The C7–C8 π bond order in benzoyl chloride from density matrices under an energy cap

Benzoyl chloride, C₇H₅ClO, has the SMILES ClC(=O)c1ccccc1, whose order numbers its heavy atoms. It is held planar, with these (y, z) in Å: Cl1 (1.27, 3.27), C2 (−0.25, 2.32), O3 (−1.30, 2.90), C4 (−0.07, 0.85), C5 (1.18, 0.22), C6 (1.26, −1.17), C7 (0.10, −1.94), C8 (−1.16, −1.32), C9 (−1.24, 0.07). Hydrogens lie on the outer bisectors, with C–H = 1.09 Å. Ĥ is the Coulomb Hamiltonian of 8 of its 10 valence π electrons (64 electrons in all are frozen) in 8 orbitals: π₂² π₃² π₄² π₅² of Hartree–Fock (RHF) in 6-31G, and the 4 virtual π combinations closest to the STO-3G space. Its rounded integrals define a finite-basis problem, not the continuum one. Energies are in mEh, with totals counted from E(RHF) = −802.179 Eh. The Fock levels are π₂ −523 (16% each on C6 and C7), π₃ −464 (83% on Cl1), π₄ −369 (32% on C4), π₅ −363 (27% each on C6 and C9), π₆ 122 (28% on C2), π₇ 208 (27% on C9), π₈ 265 (29% on C2) and π₉ 439 (19% on C4). Percentages are uncertified weights of orbitals on atoms and, below, of vectors in excitations i → a of the RHF determinant (only the largest are listed).

ψ is the lowest of 1764 ¹A′ states (in Cs), and A is the C7–C8 π bond order, ½(u†v + v†u) summed over spin, for their atomic p_x orbitals u and v. Operators are projected on these states. Atomic orbitals are the valence STO-3G functions, projected on all valence π orbitals, inactive ones included, and Löwdin-orthogonalized. Enclose ⟨A⟩ in ψ by semidefinite programs over the 1108 elements of the one- and two-electron density matrices, given the electron number N, the spin S and an upper bound U on the energy. Bounds are rounded outwards. Widths are taken from the printed bounds; other table entries, intermediate steps and diagnostics use unrounded values.

The one-electron matrix of A has the rounded eigenvalues −0.5, 0 (×6), 0.494, and the frozen electrons add 0.011. Filling the unrounded ones from either end with 4 pairs gives A₋ = −0.99 ≤ A ≤ A₊ = 1. Shell by shell, RHF gives 0.0109 (frozen electrons) + 2×0.1546 (π₂) + 2×0.0003 (π₃) + 2×0.1860 (π₄) − 2×0.0210 (π₅) ≈ 0.651. Every state has ⟨O†O⟩ ≥ 0 for O ~ aa (D), a†a† (Q) and a†a (G), and ⟨O†O + OO†⟩ ≥ 0 for aaa (T1). For O ~ a†a that keep its spin and spatial symmetry, the eigenstate ψ also obeys 28 Brillouin equations ⟨[Ĥ, O]⟩ = 0 (B) and, being the lowest, stability, ⟨[O†, [Ĥ, O]]⟩ ≥ 0 (St). So ⟨A⟩ lies between the extremes of A over all density matrices that pass these tests and have ⟨Ĥ⟩ ≤ U; no gap is needed. With U = −69.48, from full CI, verified dual solutions give these intervals, whose widths are in units of 0.0389, the distance from RHF's 0.6507 to the uncertified true 0.6118:
conditions | largest block | seconds | energy ≥ | ⟨A⟩ | width
D and occupations ≤ 2 | 36 | 1.3 | −1720 | [−0.99, 1.00] | 51
DQ | 36 | 2.0 | −433 | [−0.38, 0.94] | 34
DQG | 64 | 4.2 | −83 | [0.43, 0.76] | 8.5
DQG + B | 64 | 3.6 | −83 | [0.50, 0.70] | 5.1
DQG + T1 | 168 | 11 | −72.6 | [0.52, 0.69] | 4.4
DQG + T1 + B | 168 | 11 | −72.6 | [0.560, 0.656] | 2.5

B removes 39% of the DQG width. It cannot raise the energy bound, since the relaxed set is closed under orbital rotations. T1 takes the distance from that bound to U from 13.52 to 3.12, for which a square-root law predicts a width of 0.33×√(3.12/13.52) ≈ 0.16; it is 0.17. Keeping occupations between 0 and 2, DQG + B gives [0.46, 0.72] without D, [0.49, 0.71] without Q and [−0.36, 0.87] without G.

On states of this N and S, with the squares O†O sorted by O's spin, the DQG certificates read, with rounded multipliers, A − 0.43 ⪰ 0.00728(U − Ĥ) + squares, whose mean in ψ includes 37% from singlet G, 22% from triplet G and 16% from singlet D; and 0.76 − A ⪰ 0.00551(U − Ĥ) + squares, whose mean in ψ includes 30% from singlet G, 26% from triplet G and 20% from triplet D. DQG's extreme one-electron density matrices (uncertified) differ most in:
element | of A | at the minimum | in ψ | at the maximum
π₄–π₇ | 0.14 | −0.165 | −0.003 | 0.165
π₅–π₆ | 0.102 | −0.136 | −0.005 | 0.134
π₅–π₈ | 0.119 | −0.116 | −0.002 | 0.113
π₂–π₇ | 0.102 | −0.063 | 0.0004 | 0.067
The minimum has |⟨[Ĥ, O]⟩| = 79 for the rotation of π₄ into π₇, and a violated doublet T1 condition, led by a(π₅) a(π₅) a(π₉). The maximum has |⟨[Ĥ, O]⟩| = 79 for the rotation of π₄ into π₇, and a violated doublet T1 condition, led by a(π₅) a(π₅) a(π₉).

Looser caps give these intervals, beside the extremes over genuine states under the same cap:
cap U | all ¹A′ states (uncertified) | DQG | DQG + B | DQG + B + St
none | – | [−0.99, 1.00] | [−0.99, 1.00] | [−0.16, 0.96]
0 (RHF) | [0.17, 0.92] | [0.13, 0.93] | [0.29, 0.82] | [0.29, 0.82]
−65.1 (CISD) | [0.51, 0.71] | [0.40, 0.79] | [0.48, 0.71] | [0.48, 0.71]
−69.48 (full CI) | [0.6071, 0.6164] | [0.43, 0.76] | [0.50, 0.70] | [0.50, 0.70]

Under the RHF cap, DQG + B gives a narrower interval than perfect knowledge of which density matrices belong to states would. With no cap, B and St leave 56% of DQG's interval, and B alone 100%. Every interval contains the RHF value, 0.6507, so the direction of the correlation shift is not decided.